Proving Temple's hypothesis for ¹Σ⁺, ³Σ⁺ and ³Π in He₂H₃⁵⁺ (line, R = 1.5 bohr)

Two electrons move in the continuum around fixed nuclei: H(1), He(1), He(2), H(2) and H(3) lie on a line in that order, with spacing R, where R = 1.5. In atomic units Ĥ = h₁ + h₂ + 1/r₁₂, with h = −∇²/2 − 1/r_H(1) − 2/r_He(1) − 2/r_He(2) − 1/r_H(2) − 1/r_H(3). Energies omit the nuclear repulsion, 1/1.5 + 2·2/1.5 + 4/1.5 + 3·2/3 + 1/4.5 + 2/4.5 + 1/6 ≈ 8.833. The point group is C∞v, of whose rotations about the z axis only multiples of 45° are used to sort the states. In each of the sectors ¹Σ⁺ (totally symmetric), ³Σ⁺ and ³Π (transforming like x), the levels are E₀ ≤ E₁ ≤ …, with each multiplet counted once. How much repulsion must a bound on E₁ keep for Temple's inequality to bound E₀?

Bounds are rounded outwards (lower ones and ρ down, upper ones up). Gaps and widths come from the printed numbers, and the gaps are rounded up.

For a normalized ψ of K symmetrized correlated Gaussians, λ = ⟨Ĥ⟩ is an upper bound and r = (Ĥ − λ)ψ is the residual. If λ < ρ ≤ E₁, then (Ĥ − E₀)(Ĥ − ρ) ≥ 0, which gives Temple's E₀ ≥ λ − ‖r‖²/(ρ − λ). Even with half its kinetic energy, h is certified to stay above −7.9. So with T the electrons' kinetic energy and any s > 0, Ĥ + c ≥ (T + s)/2 for c = 15.8 + s/2. Dividing the product by Ĥ + c discounts the residual's short wavelengths, and gives the weighted bound E₀ ≥ λ − μ(ρ + c)/(ρ − λ) for a certified μ ≥ 2⟨r|(T + s)⁻¹|r⟩. Both norms are rounded up far enough to cover the rounding of λ.

The states of h below −1.25 are counted by the eigenvalues above 1 of its Birman–Schwinger kernel. Expanding that in 1925 Sturmians, with a bound on the rest, shows that eigenvalue number 24 is at most 0.978, so there are only 23: 9×σ + 5×π + 2×δ. Gaussian orbitals |i⟩ approximate those, and 5×σ + δ + 3×π more, marked °, allow for correlation. Bounds on their residuals prove h ≥ Σ eᵢ|i⟩⟨i| − 1.25(1 − P), where P projects on all 36. These are the main ones used below, with their radius about the centre of charge, their mean inverse distance from each kind of centre (which shows where they sit) and their e:

orbital | √⟨r²⟩ | ⟨1/r_H(1)⟩ | ⟨1/r_He(1)⟩ | ⟨1/r_He(2)⟩ | ⟨1/r_H(2)⟩ | ⟨1/r_H(3)⟩ | e
1σ | 1.08 | 0.46 | 1.28 | 1.50 | 0.51 | 0.28 | −4.883
2σ | 1.38 | 0.55 | 1.47 | 1.26 | 0.54 | 0.29 | −4.150
3σ | 2.15 | 0.32 | 0.43 | 0.70 | 1.21 | 0.66 | −2.979
1π | 1.73 | 0.39 | 0.66 | 0.71 | 0.44 | 0.28 | −2.627
4σ | 2.8 | 1.13 | 0.74 | 0.48 | 0.35 | 0.30 | −2.508
5σ | 2.2 | 0.36 | 0.58 | 0.63 | 0.40 | 0.26 | −2.144
2π | 2.3 | 0.40 | 0.53 | 0.52 | 0.49 | 0.33 | −2.059
6σ | 3.1 | 0.29 | 0.40 | 0.52 | 0.66 | 0.99 | −2.032
3π | 3.1 | 0.35 | 0.39 | 0.44 | 0.41 | 0.35 | −1.635
5π | 3.9 | 0.33 | 0.35 | 0.36 | 0.33 | 0.28 | −1.291
10σ° | 3.2 | 0.57 | 0.42 | 0.71 | 0.51 | 0.68 | −1.108

Without repulsion a configuration has its bare energy, the sum of its e. A state with an electron outside P is only known to lie above −4.883 − 1.25 = −6.133, a ceiling on every bound from these orbitals. Bazley's projection restores part of the repulsion: by Cauchy–Schwarz, 1/r₁₂ is at least the operator that is (Q r₁₂ Q)⁻¹ on a set Q of configurations and 0 elsewhere, so that replacement lowers every level. A bound is set either by an eigenvalue of the matrix inside Q or by something left outside. Q starts from the lowest two configurations. Each later step adds the lowest one outside if that holds the bound down, and otherwise the one that gains most at that step. The first few give a certificate: with their bare energies D on a diagonal and a rounded matrix M ≥ Q r₁₂ Q, completing squares in D + M⁻¹ − x leaves as many negative ones as there are eigenvalues below x. That is done with the exact M⁻¹ and shown rounded, without terms under 0.0005, and rounding M and x can leave it a little below the table's row for the same configurations. The conclusions use each table's last row, and not these short certificates. Each table also shows how far below λ the two bounds on E₀ fall with that ρ, rounded up.

¹Σ⁺ has 14·15/2 (σ⊗σ) + 8·9/2 (π⊗π) + 3·4/2 (δ⊗δ) = 147 configurations. With K = 256 (75 s), λ = −8.838986, ‖r‖² = 0.182, s = 2, c = 16.8 and μ = 1.56×10⁻⁵.

added to Q | its bare energy | ρ set by | ρ | ρ − λ | Temple gap | weighted gap
nothing |  | 1σ 2σ | −9.033 | −0.194014 | no bound | no bound
(1σ)² | −4.883 − 4.883 = −9.766 | Q's matrix | −8.982 | −0.143014 | no bound | no bound
1σ 2σ | −4.883 − 4.150 = −9.033 | (2σ)² | −8.300 | 0.538986 | 0.338 | 0.000247
(2σ)² | −4.150 − 4.150 = −8.300 | Q's matrix | −8.090 | 0.748986 | 0.243 | 0.000182
1σ 4σ | −4.883 − 2.508 = −7.391 | Q's matrix | −8.070 | 0.768986 | 0.237 | 0.000178
2σ 5σ | −4.150 − 2.144 = −6.294 | Q's matrix | −8.058 | 0.780986 | 0.234 | 0.000175
1π 2π | −2.627 − 2.059 = −4.686 | Q's matrix | −8.053 | 0.785986 | 0.232 | 0.000174
all 147 |  | Q's matrix | −7.970 | 0.868986 | 0.210 | 0.000159

In this order it takes two configurations to lift ρ above λ. For the first three, with x = −8.091:

rows of M | rows of M⁻¹, to four decimals | diagonal of D + M⁻¹ − x
1.275  −0.051  −0.388 | 0.8488  0.0256  0.2085 | −0.8262
−0.051  1.064  0.077 | 0.0256  0.9440  −0.0400 | 0.0020
−0.388  0.077  1.570 | 0.2085  −0.0400  0.6904 | 0.4814

The quadratic form is about −0.826(v₁ − 0.031v₂ − 0.252v₃)² + 0.534(v₃ − 0.063v₂)² + 0.0007v₂². Outside Q nothing is below 1σ 3σ at −7.862, so E₁ ≥ −8.091, against the table's −8.090.

³Σ⁺ has 14·13/2 (σ⊗σ) + 8·7/2 (π⊗π) + 3·2/2 (δ⊗δ) = 122 configurations. With K = 256 (70 s), λ = −8.431154, ‖r‖² = 0.165, s = 5, c = 18.3 and μ = 1.09×10⁻⁵.

added to Q | its bare energy | ρ set by | ρ | ρ − λ | Temple gap | weighted gap
nothing |  | 1σ 3σ | −7.862 | 0.569154 | 0.290 | 0.000200
1σ 2σ | −4.883 − 4.150 = −9.033 | 1σ 3σ | −7.862 | 0.569154 | 0.290 | 0.000200
1σ 3σ | −4.883 − 2.979 = −7.862 | Q's matrix | −7.452 | 0.979154 | 0.169 | 0.000121
1σ 6σ | −4.883 − 2.032 = −6.915 | Q's matrix | −7.440 | 0.991154 | 0.167 | 0.000120
2σ 3σ | −4.150 − 2.979 = −7.129 | Q's matrix | −7.434 | 0.997154 | 0.166 | 0.000119
2σ 4σ | −4.150 − 2.508 = −6.658 | Q's matrix | −7.430 | 1.001154 | 0.165 | 0.000119
1σ 10σ° | −4.883 − 1.108 = −5.991 | Q's matrix | −7.428 | 1.003154 | 0.165 | 0.000119
all 122 |  | Q's matrix | −7.419 | 1.012154 | 0.164 | 0.000118

Dropping the repulsion already gives ρ > λ. For the first three, with x = −7.44:

rows of M | rows of M⁻¹, to four decimals | diagonal of D + M⁻¹ − x
1.840  −0.145  −0.105 | 0.5479  0.0384  0.0247 | −1.0451
−0.145  2.455  −0.595 | 0.0384  0.4289  0.0798 | 0.0069
−0.105  −0.595  3.250 | 0.0247  0.0798  0.3231 | 0.8481

The quadratic form is about −1.045(v₁ − 0.037v₂ − 0.024v₃)² + 0.849(v₃ + 0.095v₂)² + 0.0007v₂². Outside Q nothing is below 1σ 4σ at −7.391, so E₁ ≥ −7.44.

³Π has 14·8 (σ⊗π) + 8·3 (π⊗δ) = 136 configurations. With K = 256 (120 s), λ = −6.93336, ‖r‖² = 0.105, s = 5, c = 18.3 and μ = 4.66×10⁻⁵. This ψ also reaches ³Φ, which Bazley's bound puts above −6.133.

added to Q | its bare energy | ρ set by | ρ | ρ − λ | Temple gap | weighted gap
nothing |  | 1σ 2π | −6.942 | −0.00864 | no bound | no bound
1σ 1π | −4.883 − 2.627 = −7.510 | 1σ 2π | −6.942 | −0.00864 | no bound | no bound
1σ 2π | −4.883 − 2.059 = −6.942 | 2σ 1π | −6.777 | 0.15636 | 0.672 | 0.00344
2σ 1π | −4.150 − 2.627 = −6.777 | Q's matrix | −6.529 | 0.40436 | 0.260 | 0.00136
1σ 5π | −4.883 − 1.291 = −6.174 | Q's matrix | −6.521 | 0.41236 | 0.255 | 0.00134
2σ 3π | −4.150 − 1.635 = −5.785 | 1σ 3π | −6.518 | 0.41536 | 0.253 | 0.00133
1σ 3π | −4.883 − 1.635 = −6.518 | Q's matrix | −6.516 | 0.41736 | 0.252 | 0.00132
all 136 |  | Q's matrix | −6.500 | 0.43336 | 0.243 | 0.00127

In this order it takes two configurations to lift ρ above λ. For the first three, with x = −6.53:

rows of M | rows of M⁻¹, to four decimals | diagonal of D + M⁻¹ − x
1.925  −0.065  0.045 | 0.5202  0.0131  −0.0102 | −0.4598
−0.065  2.399  −0.240 | 0.0131  0.4223  0.0507 | 0.0103
0.045  −0.240  1.986 | −0.0102  0.0507  0.5099 | 0.2629

The quadratic form is about −0.460(v₁ − 0.028v₂ + 0.022v₃)² + 0.263(v₃ + 0.192v₂)² + 0.0010v₂². Outside Q nothing is below 1σ 3π at −6.518, so E₁ ≥ −6.53, against the table's −6.529.

Below, E₀ is enclosed by λ and the smallest gap. Separate Ritz calculations bound E₁ from above. The width of E₀'s enclosure is given relative to the ionization energy (the ion's ground energy, from a separate trial function, less this level's upper bound: −4.881 + 8.838 = 3.957 for ¹Σ⁺, −4.881 + 8.431 = 3.550 for ³Σ⁺, −4.881 + 6.933 = 2.052 for ³Π).

sector | leading configurations of E₀ → E₁ (uncertified) | E₀ | width | E₁ | E₁ − E₀
¹Σ⁺ | (1σ)² (93%) → 1σ 2σ (89%) | [−8.839145, −8.838986] | 0.0040% | [−7.97, −7.898] | [0.868, 0.942]
³Σ⁺ | 1σ 2σ (99%) → 1σ 3σ (96%) | [−8.431272, −8.431154] | 0.0033% | [−7.419, −7.407] | [1.012, 1.025]
³Π | 1σ 1π (97%) → 1σ 2π (92%) | [−6.93463, −6.93336] | 0.062% | [−6.5, −6.489] | [0.433, 0.446]

The second Ritz value of ψ's Gaussians, −7.404 in ³Σ⁺ and −6.476 in ³Π, is above E₁ and would be a false ρ. The lowest triplet is ³Σ⁺, as the same methods give ³Π ≥ −6.93463, ³Δ ≥ −6.175 and at least −6.133 in every other sector.